LiHe⁴⁺ at a bond length of 5, lowest π state: bounding the electron's mean position along the axis from both sides by a moment bootstrap

An electron moves around two fixed nuclei on the z axis: A, of charge 3, at z = −2.5, and B, of charge 2, at z = 2.5. Its distances are a from A and b from B. E is the lowest level with angular momentum 1 about the z axis. In atomic units, without the constant Coulomb energy between A and B,
  H = −∇²/2 + V, with V = −3/a − 2/b.
Take it as known from a trial state that E ≤ −1.52029. The trial state's other means are not bounds, however. The task is to bound the electron's mean position along the axis in the exact state, without a basis set.

Use the prolate spheroidal coordinates λ = (a + b)/5 and μ = (a − b)/5, and let p = λ² − μ², so that λ ≥ 1, −1 ≤ μ ≤ 1 and V = 2μ/(5p) − 2λ/p. The lowest state is unique and has no nodes beyond those that its symmetry forces, so it is χ times a function of λ and μ, where χ = x + iy. As ∇²χ = 0, ∇²(χf) = χΔf, where Δf = ∇²f + 2∇χ·∇f/χ. Then
  |∇λ|² = 4(λ² − 1)/(25p), |∇μ|² = 4(1 − μ²)/(25p), ∇λ·∇μ = 0, Δλ = 16λ/(25p), Δμ = −16μ/(25p).
The quantity to bound is the mean of O = 5λμ/2. In the trial state, which comes from a large variational calculation, this mean is about −2.34 (computed).

Let ψ be the lowest state, ⟨X⟩ the mean of X with weight |ψ|², and g = ∇ ln(ψ/χ). For any function f, ⟨f(H − E)⟩ = 0, which after integrating by parts reads
  ⟨f|g|²/2 + f(V − E) − Δf/4⟩ = 0.
For any vector field Y, integrating by parts gives
  ⟨Y·g + div Y/2⟩ = 0,
where div includes the weight |χ|², so that div(h∇v) = ∇h·∇v + hΔv. Here Y and ∇f must stay bounded near the charges, have no jumps, and grow at most like a power, so that no boundary term is left. The bootstrap keeps a few of these identities, forgets that they come from a wave function, and allows any probability distribution of the configuration and of g that satisfies them. The bound is the most extreme mean of any allowed distribution. An identity that this distribution already satisfies can't improve it alone. One that it violates may not either, if other distributions tie with it. To prove a bound, add the identities with multipliers, so that f and Y become sums. Completing the square in g gives
  ⟨f(V − E) − Δf/4 + div Y/2 − |Y|²/(2f)⟩ ≤ 0, provided that f ≥ 0.
As f ≥ 0, this stays true with E raised to −1.52029. Call the function in these brackets U. Then if O + U ≥ C everywhere, ⟨O⟩ ≥ C, and if O − U ≤ C everywhere, ⟨O⟩ ≤ C. “Proved” means that this was verified rigorously for all configurations by Bernstein subdivision. Proved bounds are rounded outwards. Limits are for ε → 0⁺, and a vanishing probability can still add to a mean that is large there. The distributions are rounded, so they meet even the kept identities only to within about 3% of their terms.

Each round scans a list of 26 simple identities for single additions, taking each f with its matching Y. It also looks for groups, by adding all the identities up to some degree and, if they gain, dropping the least useful in turn. It sets aside additions that gain too little, are numerically doubtful, or would bring more than 6 new identities or 14 in all. Of the rest it keeps the one with the largest estimate of ln(old gap/new gap)/(n + 1), even if another has a better bound. Here n is the number of identities added, and the gap is to the trial state's mean of O. Any other additions shown are picked afterwards, and only if their bounds are worse and don't nearly tie. The tests on the distributions also come afterwards, and play no part in the choice.

First the lower bound. Start with (1) and (2):
  (1) f = 1: ⟨|g|²⟩/2 + 2⟨μ/p⟩/5 − 2⟨λ/p⟩ − E = 0.
  (2) Y = ∇λ: ⟨∇λ·g⟩ + 8⟨λ/p⟩/25 = 0.
No bound is found with these alone, so the search first adds (3):
  (3) f = λ: ⟨λ|g|²⟩/2 − 4⟨λ/p⟩/25 − 2⟨λ²/p⟩ + 2⟨λμ/p⟩/5 − E⟨λ⟩ = 0.
With f = 1.8λ − 1.74 and Y = 2∇λ, ⟨O⟩ ≥ −4.9 is proved.

Round 1. Some of the candidate identities:
  (4) Y = ∇μ: ⟨∇μ·g⟩ − 8⟨μ/p⟩/25 = 0.
  (5) Y = λ²μ∇μ: ⟨λ²μ∇μ·g⟩ + 2⟨λ²/p⟩/25 − 2⟨λ²μ²/p⟩/5 = 0.
  (6) f = μ: ⟨μ|g|²⟩/2 + 4⟨μ/p⟩/25 − 2⟨λμ/p⟩ + 2⟨μ²/p⟩/5 − E⟨μ⟩ = 0.
  (7) Y = μ∇λ: ⟨μ∇λ·g⟩ + 8⟨λμ/p⟩/25 = 0.
  (8) Y = μ∇μ: ⟨μ∇μ·g⟩ + 2⟨1/p⟩/25 − 2⟨μ²/p⟩/5 = 0.
Adding identities to those kept so far would give (computed):
  (4): ⟨O⟩ ≥ −4.62
  (5): ⟨O⟩ ≥ −3.18
  (6) and (7): no gain (meaning under about 1% of what is left to gain)
  (8): ⟨O⟩ ≥ −3.29
Keep (5). With f = 1.7λ − 0.7 and Y = 5∇λ − 5λ²μ∇μ, ⟨O⟩ ≥ −3.2 is proved.

Round 2. Some of the candidate identities:
  (9) f = λμ²: ⟨λμ²|g|²⟩/2 − 2⟨λ/p⟩/25 + 6⟨λμ²/p⟩/25 − 2⟨λ²μ²/p⟩ + 2⟨λμ³/p⟩/5 − E⟨λμ²⟩ = 0.
  (10) Y = λμ²∇λ: ⟨λμ²∇λ·g⟩ + 2⟨λ²μ²/p⟩/5 − 2⟨μ²/p⟩/25 = 0.
  (11) Y = λ∇λ: ⟨λ∇λ·g⟩ + 2⟨λ²/p⟩/5 − 2⟨1/p⟩/25 = 0.
Adding identities to those kept so far would give (computed):
  (9) and (10): ⟨O⟩ ≥ −2.63
  (11): ⟨O⟩ ≥ −2.97
  (7): no gain
  (8): no gain
  (4): ⟨O⟩ ≥ −3.11
Keep (9) and (10). Leaving one of them out would give, for example (computed):
  (9) alone: ⟨O⟩ ≥ −3.02
  (10) alone: ⟨O⟩ ≥ −3.10
With f = −1.1 + 1.27λ + 2λμ² and Y = (10λμ² − 0.36)∇λ − 6.3λ²μ∇μ, ⟨O⟩ ≥ −2.65 is proved.
The allowed distribution with the smallest ⟨O⟩ is about this one (computed), which no wave function has:
  probability 0.813 at λ = 1.363, μ = −0.67 (1.7 from A), with g = −3.1∇λ − 4.23∇μ
  probability 0.16 at λ = 1.24, μ = −1 (on the axis, 0.60 from A), with g = −4.07∇λ − 3.28∇μ
  probability 0.027 at λ = 4, μ = −1 (on the axis, 7.5 from A), with g = −3.31∇λ − 8.41∇μ

Round 3. Some of the candidate identities, tested on this distribution with E = −1.52029:
  (7) as above.
    Here the left side is 0.283 − 0.289 ≈ −0.006.
  (12) Y = μ³∇μ: ⟨μ³∇μ·g⟩ + 6⟨μ²/p⟩/25 − 14⟨μ⁴/p⟩/25 = 0.
    Here the left side is 0.065 + 0.134 − 0.233 ≈ −0.034.
  (4) as above.
    Here the left side is −0.215 + 0.220 ≈ 0.005.
  (11) as above.
    Here the left side is −0.521 + 0.623 − 0.070 ≈ 0.032.
Adding identities to those kept so far would give (computed):
  (7): no gain
  (12): ⟨O⟩ ≥ −2.483
  (4): ⟨O⟩ ≥ −2.605
  (11): ⟨O⟩ ≥ −2.601
Keep (12). With f = −0.72 + 0.73λ + 4.9λμ² and Y = (0.3 + 20λμ²)∇λ + (−6.9λ²μ − 8μ³)∇μ, ⟨O⟩ ≥ −2.49 is proved.
The allowed distribution with the smallest ⟨O⟩ is about this one (computed), which no wave function has:
  probability 0.69 at λ = 1.44, μ = −0.65 (2.0 from A), with g = −3.76∇λ − 3.47∇μ
  probability 0.17 at λ = 1.435, μ = −1 (on the axis, 1.1 from A), with g = −3.94∇λ − 3.02∇μ
  probability 0.14 at λ = 1, μ = −0.77 (between A and B, 0.58 from A), with g = −4.17∇λ − 3.08∇μ

Round 4. Some of the candidate identities, tested on this distribution with E = −1.52029:
  (8) as above.
    Here the left side is 0.140 + 0.074 − 0.216 ≈ −0.002.
  (6) as above.
    Here the left side is −0.77 − 0.11 + 1.77 + 0.22 − 1.10 ≈ 0.01.
  (7) as above.
    Here the left side is 0.283 − 0.284 ≈ −0.001.
  (11) as above.
    Here the left side is −0.542 + 0.616 − 0.074 ≈ 0.000.
  (4) as above.
    Here the left side is −0.203 + 0.223 ≈ 0.020.
  (13) Y = λ∇μ: ⟨λ∇μ·g⟩ − 8⟨λμ/p⟩/25 = 0.
    Here the left side is −0.262 + 0.284 ≈ 0.022.
Adding identities to those kept so far would give (computed):
  (8): no gain
  (6) and (7): ⟨O⟩ ≥ −2.479
  (11): no gain
  (4): ⟨O⟩ ≥ −2.441
  (6), (7), (8), (11) and (13): ⟨O⟩ ≥ −2.379
Keep (6), (7), (8), (11) and (13). Leaving one of them out would give, for example (computed):
  (6), (7), (8) and (11) alone: ⟨O⟩ ≥ −2.478
  (6), (7), (8) and (13) alone: ⟨O⟩ ≥ −2.432
With f = 0.533 + 6.325λ − 6.37μ + 0.89λμ² and Y = (6.05 + 26λ − 22μ + 1.6λμ²)∇λ + (23λ − 25μ − 0.04λ²μ − 2μ³)∇μ, ⟨O⟩ ≥ −2.38 is proved.

Now the upper bound. Start with (1) and (2).
No bound is found with these alone, so the search first adds (3).
With f = 2λ − 1.9 and Y = 3∇λ, ⟨O⟩ ≤ 4.3 is proved.

Round 1. Adding identities to those kept so far would give (computed):
  (8): ⟨O⟩ ≤ −0.1
  (4): ⟨O⟩ ≤ 4.0
  (13): ⟨O⟩ ≤ 3.9
Keep (8). With f = 6.3 + 3λ and Y = 40∇λ − 40μ∇μ, ⟨O⟩ ≤ 0 is proved.
The allowed distribution with the largest ⟨O⟩ is about this one (computed), which no wave function has:
  probability 0.59 at λ = 1.179, μ = −0.77 (1.0 from A), with g = −4.07∇λ − 3.13∇μ
  probability 0.41 at λ = 1.611, μ = 0.73 (2.2 from B), with g = −3.59∇λ + 2.62∇μ

Round 2. Some of the candidate identities, tested on this distribution with E = −1.52029:
  (7) as above.
    Here the left side is 0.012 − 0.140 ≈ −0.128.
  (6) as above.
    Here the left side is −0.200 − 0.068 + 0.876 + 0.218 − 0.236 ≈ 0.590.
  (4) as above.
    Here the left side is −0.112 + 0.136 ≈ 0.024.
  (14) Y = μ²∇λ: ⟨μ²∇λ·g⟩ + 8⟨λμ²/p⟩/25 = 0.
    Here the left side is −0.209 + 0.220 ≈ 0.011.
Adding identities to those kept so far would give (computed):
  (7): ⟨O⟩ ≤ −0.79
  (6): ⟨O⟩ ≤ −0.96
  (4): ⟨O⟩ ≤ −0.16
  (14): no gain
Keep (6). With f = 6 + 1.7λ + 2μ and Y = 30∇λ − 26μ∇μ, ⟨O⟩ ≤ −0.92 is proved.
The allowed distribution with the largest ⟨O⟩ is about this one (computed), which no wave function has:
  probability 0.79 at λ = 1.25, μ = −0.74 (1.3 from A), with g = −4.51∇λ − 2.9∇μ
  probability 0.21 at λ = 1.39, μ = 0.78 (1.5 from B), with g = −3.02∇λ + 2.04∇μ
  probability 0.12ε at λ = 1/ε + 1, μ = 1 (far away, on the axis, on the side of B), with g = 0

Round 3. Some of the candidate identities, tested on this distribution with E = −1.52029:
  (7) as above.
    Here the left side is 0.178 − 0.175 ≈ 0.003.
  (9) as above.
    Here the left side is 0.76 − 0.10 + 0.16 − 1.71 − 0.12 + 1.27 ≈ 0.26.
  (10) as above.
    Here the left side is −0.277 + 0.341 − 0.042 ≈ 0.022.
  (4) as above.
    Here the left side is −0.143 + 0.145 ≈ 0.002.
  (11) as above.
    Here the left side is −0.494 + 0.609 − 0.075 ≈ 0.040.
Adding identities to those kept so far would give (computed):
  (7): no gain
  (9) and (10): ⟨O⟩ ≤ −1.52
  (4): no gain
  (11): ⟨O⟩ ≤ −1.12
Keep (9) and (10). Leaving one of them out would give, for example (computed):
  (10) alone: ⟨O⟩ ≤ −0.99
  (9) alone: ⟨O⟩ ≤ −1.26
With f = 6.4 + 0.4λ + 2.5μ + 3λμ² and Y = (25 + 9λμ²)∇λ − 25.2μ∇μ, ⟨O⟩ ≤ −1.49 is proved.
The allowed distribution with the largest ⟨O⟩ is about this one (computed), which no wave function has:
  probability 0.738 at λ = 1.239, μ = −0.67 (1.4 from A), with g = −4.36∇λ − 2.45∇μ
  probability 0.17 at λ = 1.39, μ = 0.3 (2.7 from B), with g = −3.23∇λ + 0.94∇μ
  probability 0.092 at λ = 1.35, μ = −1 (on the axis, 0.88 from A), with g = −4.38∇λ − 2.97∇μ
  probability 0.087ε at λ = 1/ε + 1, μ = 0.56 (far away, on the side of B), with g = −2.11∇λ
  probability 0.019ε at λ = 1 + ε, μ = 1 (at B), with g = −2.76∇λ + 2.05∇μ

Round 4. Some of the candidate identities, tested on this distribution with E = −1.52029:
  (4) as above.
    Here the left side is −0.134 + 0.170 ≈ 0.036.
  (7) as above.
    Here the left side is 0.221 − 0.213 ≈ 0.008.
  (15) f = λμ: ⟨λμ|g|²⟩/2 + 2⟨λμ²/p⟩/5 − 2⟨λ²μ/p⟩ − E⟨λμ⟩ = 0.
    Here the left side is −0.75 + 0.22 + 1.68 − 0.94 ≈ 0.21.
  (16) f = λ²: ⟨λ²|g|²⟩/2 + 2⟨1/p⟩/25 − 2⟨λ²/p⟩/5 − 2⟨λ³/p⟩ + 2⟨λ²μ/p⟩/5 − E⟨λ²⟩ = 0.
    Here the left side tends to +∞.
  (17) Y = λμ∇λ: ⟨λμ∇λ·g⟩ + 2⟨λ²μ/p⟩/5 − 2⟨μ/p⟩/25 = 0.
    Here the left side is 0.263 − 0.336 + 0.042 ≈ −0.031.
Adding identities to those kept so far would give (computed):
  (7): ⟨O⟩ ≤ −1.53
  (4), (7), (15), (16) and (17): ⟨O⟩ ≤ −1.95
  (4): ⟨O⟩ ≤ −1.59
Keep (4), (7), (15), (16) and (17). Leaving one of them out would give, for example (computed):
  (4), (7), (15) and (16) alone: ⟨O⟩ ≤ −1.91
  (4), (7), (15) and (17) alone: ⟨O⟩ ≤ −1.82
With f = 15.94 − 1.4λ − 6.1μ + 0.3λ² + 3λμ + 3.53λμ² and Y = (54 − 26μ + 8λμ + 15λμ²)∇λ + (20 − 49μ)∇μ, ⟨O⟩ ≤ −1.93 is proved.

Together, −2.38 ≤ ⟨O⟩ ≤ −1.93.